The equation of state of the Kondo lattice model on the diamond chain

Spin-½ electrons move on an infinite one-dimensional lattice with sites A, B and C in each cell. Each site i also has a localized spin ½, labelled i′. Each cell's bonds, with the far end's cell offset in brackets, are A–B, A–C, B–A(1), C–A(1). Coordination numbers are 4 for A, and 2 for B and C.

  H = −Σ_bonds t T_ij + Σ_sites J_K S_i·S_i′,

with T_ij = Σ_σ (c†_iσ c_jσ + h.c.), n_i = n_i↑ + n_i↓ and S_i the spin at i. Here t = 1 and J_K = 6. Let e(n) be the ground-state energy per site at n electrons per site. What do bounds on it prove about the chemical potential, the charge gap at n = 2/3 and phase separation?

Bounds are rounded outwards (lower ones down, upper ones up), and the lines' intercepts down. Percentages come from the printed numbers.

Lower bounds come from Anderson's argument. In a symmetry-averaged state equivalent terms have equal means, so one cell of H − μ Σ n_i has the same mean as any cluster operator h with the same total coefficient for each type of term. That mean is at least the lowest level of h over all particle numbers. The equivalent sites are B ~ C. The coefficients are optimized on the sites A0 B0 A1, and then on A0 B0 C0 A1 B1, there with T_ij and S_i·S_j allowed on further pairs, in 3 s a point. Sites are named by position, so B1 is site B of cell 1. Upper bounds are from matrix-product states of bond dimension up to 56. The gap between the two is given relative to the energy that the upper bound gains over uncorrelated sites, filled at random so as to minimize just the on-site terms.

At n = 2/3, with sites numbered from 1 as listed, the coefficients on three sites, at μ = −3.88, round to
  h = −4(T_12 + T_23)/2 + 6(S_1·S_1′ + S_3·S_3′)/2 + 12 S_2·S_2′ + 3.88(n_1 + n_3)/2 + 7.76 n_2.
With 0, 1, 2, … electrons the lowest levels are about 0.00, −3.04, −3.298, −2.83, 1.42, 5.99, 23.28. The proved minimum gives e ≥ [−3.2978 − 3.88 × 2]/3 ≥ −3.686.

The table's other lower bounds, including all those on 5 sites, come from separate certificates that are not shown. Unless stated otherwise, what follows uses the better lower bound in each row. Each certificate holds at every density, as a line of slope μ below e(n).
n | lower bound, 3 sites | lower bound, 5 sites | upper bound | uncorrelated sites | gap | the better bound's line
1/6 | −1.080 | −1.062 | −1.027 | −0.750 | 13% | −0.001 − 6.369n
1/3 | −2.138 | −1.972 | −1.912 | −1.500 | 15% | −0.258 − 5.142n
1/2 | −2.963 | −2.772 | −2.683 | −2.250 | 21% | −0.457 − 4.631n
2/3 | −3.686 | −3.516 | −3.439 | −3.000 | 18% | −0.788 − 4.093n
5/6 | −4.249 | −4.155 | −4.089 | −3.750 | 19% | −1.437 − 3.262n
1 | −4.746 | −4.672 | −4.648 | −4.500 | 16% | −4.672
7/6 | −4.249 | −4.155 | −4.089 | −3.750 | 19% | −7.961 + 3.262n
Exactly, e(0) = 0 and e(2) = 0.

Since e is convex, its slopes on either side of n lie between those of any chords to a lower and a higher density. The best chords give:
  n = 1/6: μ ≥ (−1.062 − 0)/(1/6) ≥ −6.38 and μ ≤ (−1.912 + 1.062)/(1/6) ≤ −5.10
  n = 1/3: μ ≥ (−1.972 + 1.027)/(1/6) ≥ −5.67 and μ ≤ (−3.439 + 1.972)/(1/3) ≤ −4.40
  n = 1/2: μ ≥ (−2.772 + 1.912)/(1/6) ≥ −5.16 and μ ≤ (−3.439 + 2.772)/(1/6) ≤ −4.00
  n = 2/3: μ ≥ (−3.516 + 1.912)/(1/3) ≥ −4.82 and μ ≤ (−4.089 + 3.516)/(1/6) ≤ −3.43
  n = 5/6: μ ≥ (−4.155 + 3.439)/(1/6) ≥ −4.30 and μ ≤ (−4.648 + 4.155)/(1/6) ≤ −2.95
  n = 1: μ ≥ (−4.672 + 4.089)/(1/6) ≥ −3.50 and μ ≤ (−4.089 + 4.672)/(1/6) ≤ 3.50
  n = 7/6: μ ≥ (−4.155 + 4.648)/(1/6) ≥ 2.95 and μ ≤ (0 + 4.155)/(5/6) ≤ 4.99
The charge gap at n = 2/3, the jump of the slope, is at most −3.43 + 4.82 = 1.39. Chords cannot show that it is positive.

If two densities coexist, e is linear between them. That rules out these pairs, and any that enclose them:
  0 and 1/3: mixed with weights 1/2 and 1/2, they have energy at least −0.986, but e(1/6) ≤ −1.027;
  1/6 and 2/3: mixed with weights 2/3 and 1/3, they have energy at least −1.880, but e(1/3) ≤ −1.912;
  1/3 and 5/6: mixed with weights 1/3 and 2/3, they have energy at least −3.428, but e(2/3) ≤ −3.439;
  1/2 and 1: mixed with weights 1/3 and 2/3, they have energy at least −4.039, but e(5/6) ≤ −4.089;
  5/6 and 7/6: mixed with weights 1/2 and 1/2, they have energy at least −4.155, but e(1) ≤ −4.648;
  1 and 2: mixed with weights 5/6 and 1/6, they have energy at least −3.894, but e(7/6) ≤ −4.089.

At a given μ the density minimizes e − μn. A line a + sn and a trial value Φ of e − μn then require a + (s − μ)n ≤ Φ.
  At μ = −4.5 the state with n = 2/3 reaches −0.439, so n ≥ (−0.439 + 0.258)/(−5.142 + 4.5) ≥ 0.28 and n ≤ (−0.439 + 1.437)/(−3.262 + 4.5) ≤ 0.81.
  At μ = −2.5 the state with n = 1 reaches −2.148, so n ≥ (−2.148 + 1.437)/(−3.262 + 2.5) ≥ 0.93 and n ≤ (−2.148 + 7.961)/(3.262 + 2.5) ≤ 1.01.
  At μ = −0.5 the state with n = 1 reaches −4.148, so n ≥ (−4.148 + 1.437)/(−3.262 + 0.5) ≥ 0.98 and n ≤ (−4.148 + 7.961)/(3.262 + 0.5) ≤ 1.02.
  At μ = 1.5 the state with n = 1 reaches −6.148, so n ≥ (−6.148 + 1.437)/(−3.262 − 1.5) ≥ 0.98 and n ≤ (−6.148 + 7.961)/(3.262 − 1.5) ≤ 1.03.